Can HeH₈⁹⁺ as a capped square prism hold together at any size?

Nuclei 1–4 (charge 1) are at height z = 0.4a, 0.7a from the z axis, at azimuths 0°, 90°, 180° and 270°; nuclei 5–8 (charge 1) are at height z = −0.4a, 0.7a from the z axis, at azimuths 0°, 90°, 180° and 270°; nucleus 9 (charge 2) is at (0,0,1.4a). They are held fixed. An electron in ℝ³, at distances r₁, …, r₉ from them, has H = −½Δ − 1/r₁ − … − 1/r₈ − 2/r₉ in atomic units. Does its ground energy E(a), plus the nuclear repulsion, ever fall below He⁺'s −2? If the charges are multiplied by t, below which t* does some size fall under the scaled atom's −2t²?

Bounds are rounded outwards (lower ones down, upper ones up), with coefficients of −1/a² rounded up and sizes after "up to" rounded down. The gap comes from the printed bounds.

The point group C₄v makes the sites within {1–4} and {5–8} equivalent. The repulsion is u/a with u = 4/0.8 + 8/0.990 + 8/1.22 + 8/1.27 + 4/1.4 + 4/1.61 + 8/1.93, which with exact distances is between 35.4 and 35.5. So HeH₈⁹⁺ can be bound only where B = a(−2 − E) exceeds u.

Large a. For any vector field F, ‖∇ψ + Fψ‖² ≥ 0 shows that E is above the least value of W = potential + ½div F − ½F². Take F radial, of size Z(1 − r²/(0.4a)²), within 0.4a of each nucleus Z, and zero elsewhere. There the other charges Z′, at distances xa, attract by at most Φ/a + Gr/a², with Φ = Σ Z′/x and G = Σ Z′/(x(x − 0.4)). So W ≥ −Z²/2 − Φ/a − Gr/a² + (Z²r²/2 − 2Zr)/(0.4a)². Minimizing over r leaves −Z²/2 − Φ/a − (2 + 0.16G/Z)²/(0.32a²). Outside, W is harmonic, and it jumps up on leaving a sphere, so it is no lower. With exact distances and Φ and G rounded up, E is above the least of these:
site 1: Φ = 1/0.8 + 2/0.990 + 2/1.22 + 2/1.27 + 1/1.4 + 1/1.61 ≈ 7.82 and G = 1/(0.8×0.4) + 2/(0.990×0.590) + 2/(1.22×0.821) + 2/(1.27×0.873) + 1/(1.4×1) + 1/(1.61×1.21) ≈ 11.58, giving −0.5 − 7.82/a − 46.4/a²;
site 5: Φ = 1/0.8 + 2/0.990 + 2/1.27 + 1/1.4 + 1/1.61 + 2/1.93 ≈ 7.22 and G = 1/(0.8×0.4) + 2/(0.990×0.590) + 2/(1.27×0.873) + 1/(1.4×1) + 1/(1.61×1.21) + 2/(1.93×1.53) ≈ 10.26, giving −0.5 − 7.22/a − 41.5/a²;
site 9: Φ = 4/1.22 + 4/1.93 ≈ 5.35 and G = 4/(1.22×0.821) + 4/(1.93×1.53) ≈ 5.35, giving −2 − 5.35/a − 18.5/a².

Small a. E rises with a (Lieb–Simon) from the united atom's −50, so B ≤ u up to a = 35.4/48 ≥ 0.73. Birman–Schwinger floors carry that on. They keep one shell of Sturmians a site, and overstate the attraction by giving all later shells the next one's strength, 1/2:
E(0.73) ≥ −18.1 covers a ≤ 35.4/16.1, so up to 2.1.
From 2.1 on, the large-a formula gives B ≤ 26.8 ≤ 35.4. So no size of this HeH₈⁹⁺ is bound. It takes one step with one shell (10 ms) and one step with 2 shells (10 ms).

Charges times t, at size a/t, have t² times the energy and t³ times the repulsion, so t* = sup B/u. (Below it the cluster beats one atom and bare nuclei, though it may still break up in other ways.) The floors below use 13 shells, or where starred Neumann bracketing with a sphere around each nucleus. Between rows E rises, and a²E lies above its chord, being a minimum of functions linear in a. That gives a ceiling on B throughout the stretch from the row before. The last column, from Gaussians, is uncertified.
a | E ≥ | B ≤ | B ≤, throughout | B ≈
0.3 | −21.46 | 5.84 | 6.44 | 5.84
0.6 | −13.39 | 6.84 | 6.84 | 6.83
0.9 | −9.793 | 7.02 | 7.03 | 7.01
1.2 | −7.748 | 6.90 | 7.02 | 6.89
1.5 | −6.425 | 6.64 | 6.90 | 6.63
1.8 | −5.502 | 6.31 | 6.64 | 6.29
2.4 | −4.382 | 5.72 | 6.31 | 5.61
3 | −3.924 | 5.78 | 5.82 | 5.42
3.6 | −3.676 | 6.04 | 6.04 | 5.38
4.8 | −3.437 | 6.90 | 6.90 | 5.36
6 | −3.289* | 7.74 | 7.74 | 5.35
7.2 | −3.015* | 7.31 | 7.74 | 5.35
9 | −2.769* | 6.93 | 7.36 | 5.35
Beyond 9, the large-a formula gives B ≤ 7.41. At a = 0.9 a Sturmian trial function has E ≤ −9.788, so B reaches 7. The ceiling 7.74 comes from 6 ≤ a ≤ 7.2, where B is really about 5.35, so most of the slack there is in the floors. So 7/35.5 ≤ t* ≤ 7.74/35.4, or t* is in [0.197, 0.219], a gap of 11% of the lower end.